Four electrons on a ring with a barrier

Four electrons (ħ = m = 1) move in the continuum on a ring of circumference 8, with −4 ≤ x ≤ 4, in the potential v(x) = 0.5χ[−0.5, 0.5], where χ is 1 on its interval and 0 elsewhere. They have the softened Coulomb repulsion w(r) = 1/√(r² + 0.25) along the chord r = (8/π)|sin(πΔx/8)|. E is the lowest singlet without flux. What does a flux Φ of half a quantum do?

Bounds, including those on w and one-electron levels, are rounded outwards (lower ones down, upper ones up). Gaps come from the printed numbers.

The lowest one-electron levels are:
Φ | orbital | free wavenumber | energy to first order in v | certified at least
0 | 1 | 0 | 0 + 0.063 | 0.039
0 | 2, 3 | ±(1/4)π | 0.308 + 0.063 ± 0.056 | 0.314, 0.423
0 | 4, 5 | ±(1/2)π | 1.234 + 0.063 ± 0.040 | 1.255, 1.345
½ | 1, 2 | ±(1/8)π | 0.077 + 0.062 ± 0.061 | 0.078, 0.172
½ | 3, 4 | ±(3/8)π | 0.694 + 0.063 ± 0.049 | 0.706, 0.811
Dropping w gives E ≥ 2 × 0.039 + 2 × 0.314 = 0.706, and w ≥ w(8/π) ≥ 0.385 for each of six pairs raises that to 3.016.

A preliminary trial state gives E ≤ 4.54. Bazley's inequality w ≥ P[P(w + c)⁻¹P]⁻¹P − c holds for any projection P and shift c > 0. If P keeps the orbital products with energy under the cutoff 4.54 + 6c, all others stay at or above 4.54, and a finite matrix gives the bound. Projected singly, the pairs in the orbitals (1,1,2,2), even or odd under exchange, would trade means for harmonic means:
pair | number | ⟨w⟩ | 1/⟨1/(w + 0.3)⟩ − 0.3
(1,1) even | 1 | 0.788 | 0.643
(1,2) odd | 3 | 0.755 − 0.281 ≈ 0.474 | 0.456
(1,2) even | 1 | 0.755 + 0.281 ≈ 1.036 | 0.868
(2,2) even | 1 | 0.822 | 0.642
First order is about 0.706 + 0.788 + 3 × 0.474 + 1.036 + 0.822 ≈ 4.774. The cutoff 6.34 keeps 157 singlets and gives 4.511. The best trial state's main configurations in the first eight orbitals have these uncertified weights.
orbitals | energy | in that matrix's lowest state | in the best trial state
(1,1,2,2) | 2 × 0.039 + 2 × 0.314 = 0.706 | 0.8186 | 0.8105
(1,1,3,3) | 2 × 0.039 + 2 × 0.423 = 0.924 | 0.0477 | 0.0506
(1,2,3,4) | 0.039 + 0.314 + 0.423 + 1.255 = 2.031 | 0.0392 | 0.0416
(2,2,3,3) | 2 × 0.314 + 2 × 0.423 = 1.474 | 0.0315 | 0.0304
(1,2,2,3) | 0.039 + 2 × 0.314 + 0.423 = 1.090 | 0.0300 | 0.0297
(1,1,2,4) | 2 × 0.039 + 0.314 + 1.255 = 1.647 | 0.0053 | 0.0054
(1,2,2,5) | 0.039 + 2 × 0.314 + 1.345 = 2.012 | 0.0040 | 0.0042
all others | – | 0.0237 | 0.0276

Rayleigh–Ritz gives upper bounds, and gaps are relative to w's effect, 3.82.
c | cutoff | states | lower | upper | gap | time
0.3 | 6.34 | 157 | 4.511 | 4.534 | 0.60% | 0.21 s
1 | 10.54 | 444 | 4.5247 | 4.5300 | 0.14% | 0.30 s
2 | 16.54 | 1125 | 4.52827 | 4.52924 | 0.025% | 1.3 s
At the fixed cutoff 10.54, c = 0.05 gives 4.5201, c = 0.5 gives 4.5230, c = 1 gives 4.5247 and c = 1.1 gives only the omitted states' 10.54 − 6 × 1.1 = 3.94. Altogether 4.52827 ≤ E ≤ 4.52924.

The same method encloses the other states.
state | bound without w | main orbitals and weight | lower | upper | minus E
lowest triplet at Φ = 0 | 0.815 | (1,1,2,3), 92% | 4.48989 | 4.49080 | [−0.03935, −0.03747]
lowest quintet at Φ = 0 | 2.031 | (1,2,3,4), 99% | 5.31234 | 5.31268 | [0.78310, 0.78441]
lowest singlet at Φ = ½ | 0.500 | (1,1,2,2), 90% | 4.28463 | 4.28552 | [−0.24461, −0.24275]
lowest triplet at Φ = ½ | 1.034 | (1,1,2,3), 89% | 4.71608 | 4.71696 | [0.18684, 0.18869]
lowest quintet at Φ = ½ | 1.767 | (1,2,3,4), 99% | 5.05430 | 5.05465 | [0.52506, 0.52638]
The flux lowers the ground state by between 0.20437 and 0.20617. The ground state is a triplet at Φ = 0 and a singlet at Φ = ½.

Other repulsions give:
w | ground state at Φ = 0 | at Φ = ½ | shift
0.1/√(r² + 0.25) | singlet [1.11158, 1.11166] | singlet [0.89801, 0.89809] | [−0.21365, −0.21349]
0.25/√(r² + 0.25) | singlet [1.70532, 1.70590] | singlet [1.48216, 1.48270] | [−0.22374, −0.22262]
0.5/√(r² + 0.25) | singlet [2.6697, 2.6713] | singlet [2.4357, 2.4371] | [−0.2356, −0.2326]
1.5/√(r² + 0.25) | triplet [6.2356, 6.2419] | singlet [6.0690, 6.0727] | [−0.1729, −0.1629]